Two qubits with Heisenberg exchange, and one mode with transverse coupling

With Pauli matrices X, Y, Z and an untruncated oscillator a, in units of a's quantum,
H = 1.5(Z₁ + Z₂) − 0.25(X₁X₂ + Y₁Y₂ + Z₁Z₂) + a†a + 0.5(X₁ − X₂)(a + a†).
Bound the ground energy E from below, by sums of squares and by constraints on the ground state's moments.

Bounds are rounded outwards (lower ones down, upper ones up). Gaps and percentages come from the printed numbers, unless stated otherwise.

H is real and commutes with Z₁Z₂(−1)^(a†a) and the relabelling (2 → 1, 1 → 2, a → −a). A Ritz state with up to 8 quanta gives E ≤ −3.36521117, which is S ≈ 0.115 below the uncoupled level at −3.250. Dropping the square A†A with A = 0.5(X₁ − X₂) + a leaves −0.5 + 1.5(Z₁ + Z₂) + 0.25(X₁X₂ − Y₁Y₂ − Z₁Z₂), so E ≥ −3.7914, a gap of 3.7 S.

Any other squares A†A may be dropped too, if what remains acts on the qubits alone. Letting A combine a, a† and qubit operators of the same symmetry gives −3.3670, closing 99.6% of that gap. Further terms in A, the best pair first, with the runners-up in brackets:
X₁X₂a and X₁X₂a†: −3.36533, 99.97% closed (in their place, the pair with Z₁Z₂a would reach about −3.36545 and that with Y₁Y₂a −3.36562).

Pruned and rounded, such a certificate is H = R + Σ Qᵢⱼvᵢ†vⱼ, with Q positive semidefinite and given by its lower triangle:
v = (X₁ − X₂, i(Y₁ − Y₂), a, a†),
Q = [0.515; −0.497, 0.491; 0.303, −0.204, 0.906; 0.197, −0.204, 0, 0.094].
Expanding reproduces H's terms with oscillators, here up to adjoints and relabelling:
X₁a: 0.303 + 0.197 = 0.5
a†a: 0.906 + 0.094 = 1
iY₁a: 0.204 − 0.204 = 0
What remains is R = −2.106 + 0.506(Z₁ + Z₂) + 0.78X₁X₂ + 0.732Y₁Y₂ − 0.25Z₁Z₂, whose lowest eigenvalue gives E ≥ −3.37. This short version closes 99% of the first gap.

Allowing every A that is linear in the oscillator is the same as minimizing ⟨H⟩ over moments of degree 2 with all ⟨A†A⟩ ≥ 0, and gives −3.3652203. An eigenstate also has ⟨[H, O]⟩ = 0, which that optimum violates. For example, with shares from unrounded bounds:
[H, X₁X₂a²] = X₁a − X₂a − 2X₁X₂a² + 3i(X₁Y₂a² + Y₁X₂a²) has the mean 4.0e-4. Imposed alone, it closes under 1% of what is left.
A ground state has ⟨O†[H, O]⟩ ≥ 0 as well, since O cannot lower its energy. One case limits the fourth moment:
O = a²: ⟨X₁a†²a − X₂a†²a + 2a†²a²⟩ ≤ 0.

In the table O runs over the products whose commutator fits the degree, and ⟨Oᵢ†[H, Oⱼ]⟩ is a positive matrix. A row keeps the bound from a subset of its constraints if that came out higher.
constraints | moments | lower bound | gap/S | time
degree 2: squares | 19 | −3.3652203 | 7.9e-5 | 10 ms
and [H, O] | 19 | −3.3652148 | 3.2e-5 | 20 ms
and O†[H, O] | 19 | −3.3652148 | 3.2e-5 | 40 ms
degree 4: squares alone | 44 | −3.3652203 | 7.9e-5 | 30 ms
and O†[H, O] for O = a² | 44 | −3.3652131 | 1.7e-5 | 30 ms
and [H, O] | 44 | −3.36521200 | 7.2e-6 | 20 ms
and O†[H, O] | 44 | −3.36521119* | 1.7e-7 | 90 ms
*Proved, but the solver was too inaccurate to tell whether these constraints give more.
Squares of degree 4 alone gain nothing, as their quartic terms cannot cancel. The solver's residuals are bounded with the ground state's ‖aᵏψ‖ ≤ 1, which follows from taking those powers for O. Maximizing ⟨H⟩ under the last row's constraints gives E ≤ −3.3652111 with no trial state.

With ⟨H⟩ held below the Ritz bound, the sixth row encloses these moments of the equal mixture of ground states:
moment | first row's optimum (uncertified) | proved
⟨Z₁⟩ | −0.972 | [−0.9722, −0.9721]
⟨X₁X₂⟩ | −0.067 | [−0.0666, −0.0665]
⟨Y₁Y₂⟩ | 0.014 | [0.0143, 0.0144]
⟨Z₁Z₂⟩ | 0.948 | [0.9478, 0.9479]
⟨X₁a⟩ | −0.134 | [−0.1344, −0.1343]
⟨a²⟩ | 0.134 | [0.1343, 0.1344]
⟨a†a⟩ | 0.044 | [0.0439, 0.0440]